Kambe's coupling scheme for a Heisenberg magnet on a trigonal bipyramid

Site i has spin sᵢ and spin vector Sᵢ (ħ = 1). Find the lowest eigenvalue E₀, and the fields h at which the magnetization jumps when −hΣᵢ Sᵢᶻ is added, for
  (a) H = S₁·S₃ + S₁·S₄ + 3S₁·S₅ + S₂·S₃ + S₂·S₄ + 3S₂·S₅ + S₃·S₄ + 3S₃·S₅ + 3S₄·S₅, with all spins 1
  (b) H = S₁·S₃ + S₁·S₄ + S₁·S₅ + S₂·S₃ + S₂·S₄ + S₂·S₅ + S₃·S₄ + S₃·S₅ + S₄·S₅, with spin 1 on sites 1 and 2; 1/2 on sites 3, 4 and 5
  (c) H = S₁·S₃ + S₁·S₄ + 3S₁·S₅ + S₂·S₃ + S₂·S₄ + 3S₂·S₅ − 2S₃·S₄ + 3S₃·S₅ + 3S₄·S₅, with all spins 1
  (d) H = S₁·S₃ + S₁·S₄ + 3S₁·S₅ + S₂·S₃ + S₂·S₄ + 3S₂·S₅ + S₃·S₄ + 3S₃·S₅ + 3S₄·S₅, with all spins 1/2

(a) Let A = S₁ + S₂, B = S₃ + S₄, C = A + B, S = C + S₅. Then
  H = S₃·S₄ + A·B + 3C·S₅ = −(1/2)A² − C² + (3/2)S² − 5.
These squares commute, a group of spin p has the square p(p + 1), and only the triangle rule ties their spins. For each spin of each group, keep the least sum of the terms within it, with the spins of its two parts that reach it:
  For A, spin 0 gives 0; 1 gives −1; 2 gives −3
  For B, spin 0 gives 0; 1 gives 0; 2 gives 0
  For C, spin 0 from (2, 2) gives −3; 1 from (2, 1) gives −3 − 2 = −5; 2 from (2, 0) gives −3 − 6 = −9; 3 from (2, 1) gives −3 − 12 = −15; 4 from (2, 2) gives −3 − 20 = −23
  For S, spin 0 from (1, 1) gives −5; 1 from (2, 1) gives −9 + 3 = −6; 2 from (3, 1) gives −15 + 9 = −6; 3 from (4, 1) gives −23 + 18 = −5; 4 from (4, 1) gives −23 + 30 = 7; 5 from (4, 1) gives −23 + 45 = 22

So E₀ = −6 − 5 = −11, at total spin 1 or 2. Minimizing each square separately would give −28, 155% too low. The slopes of the lower convex hull of the last line are the fields: the magnetization jumps to 3 at h = 1, to 4 at h = 12 and to 5 at h = 15.

(b) With the same groups,
  H = S₃·S₄ + A·B + C·S₅ = −(1/2)A² + (1/2)S² − 9/8.
The least partial sums are
  For A, spin 0 gives 0; 1 gives −1; 2 gives −3
  For B, spin 0 gives 0; 1 gives 0
  For C, spin 0 from (1, 1) gives −1; 1 from (2, 1) gives −3; 2 from (2, 0) gives −3; 3 from (2, 1) gives −3
  For S, spin 1/2 from (1, 1/2) gives −3 + 3/8 = −21/8; 3/2 from (1, 1/2) gives −3 + 15/8 = −9/8; 5/2 from (2, 1/2) gives −3 + 35/8 = 11/8; 7/2 from (3, 1/2) gives −3 + 63/8 = 39/8

So E₀ = −21/8 − 9/8 = −15/4, at total spin 1/2. Every square is at its own optimum. The magnetization jumps to 3/2 at h = 3/2, to 5/2 at h = 5/2 and to 7/2 at h = 7/2.

(c) With the same groups,
  H = −2S₃·S₄ + A·B + 3C·S₅ = −(1/2)A² − (3/2)B² − C² + (3/2)S² + 1.
The least partial sums are
  For A, spin 0 gives 0; 1 gives −1; 2 gives −3
  For B, spin 0 gives 0; 1 gives −3; 2 gives −9
  For C, spin 0 from (2, 2) gives −3 − 9 = −12; 1 from (2, 2) gives −3 − 9 − 2 = −14; 2 from (2, 2) gives −3 − 9 − 6 = −18; 3 from (2, 2) gives −3 − 9 − 12 = −24; 4 from (2, 2) gives −3 − 9 − 20 = −32
  For S, spin 0 from (1, 1) gives −14; 1 from (2, 1) gives −18 + 3 = −15; 2 from (3, 1) gives −24 + 9 = −15; 3 from (4, 1) gives −32 + 18 = −14; 4 from (4, 1) gives −32 + 30 = −2; 5 from (4, 1) gives −32 + 45 = 13

So E₀ = −15 + 1 = −14, at total spin 1 or 2. Minimizing each square separately would give −31, 121% too low. The magnetization jumps to 3 at h = 1, to 4 at h = 12 and to 5 at h = 15.

(d) With the same groups,
  H = S₃·S₄ + A·B + 3C·S₅ = −(1/2)A² − C² + (3/2)S² − 15/8.
The least partial sums are
  For A, spin 0 gives 0; 1 gives −1
  For B, spin 0 gives 0; 1 gives 0
  For C, spin 0 from (1, 1) gives −1; 1 from (1, 0) gives −1 − 2 = −3; 2 from (1, 1) gives −1 − 6 = −7
  For S, spin 1/2 from (1, 1/2) gives −3 + 9/8 = −15/8; 3/2 from (2, 1/2) gives −7 + 45/8 = −11/8; 5/2 from (2, 1/2) gives −7 + 105/8 = 49/8

So E₀ = −15/8 − 15/8 = −15/4, at total spin 1/2. Minimizing each square separately would give −31/4, 107% too low. The magnetization jumps to 3/2 at h = 1/2 and to 5/2 at h = 15/2.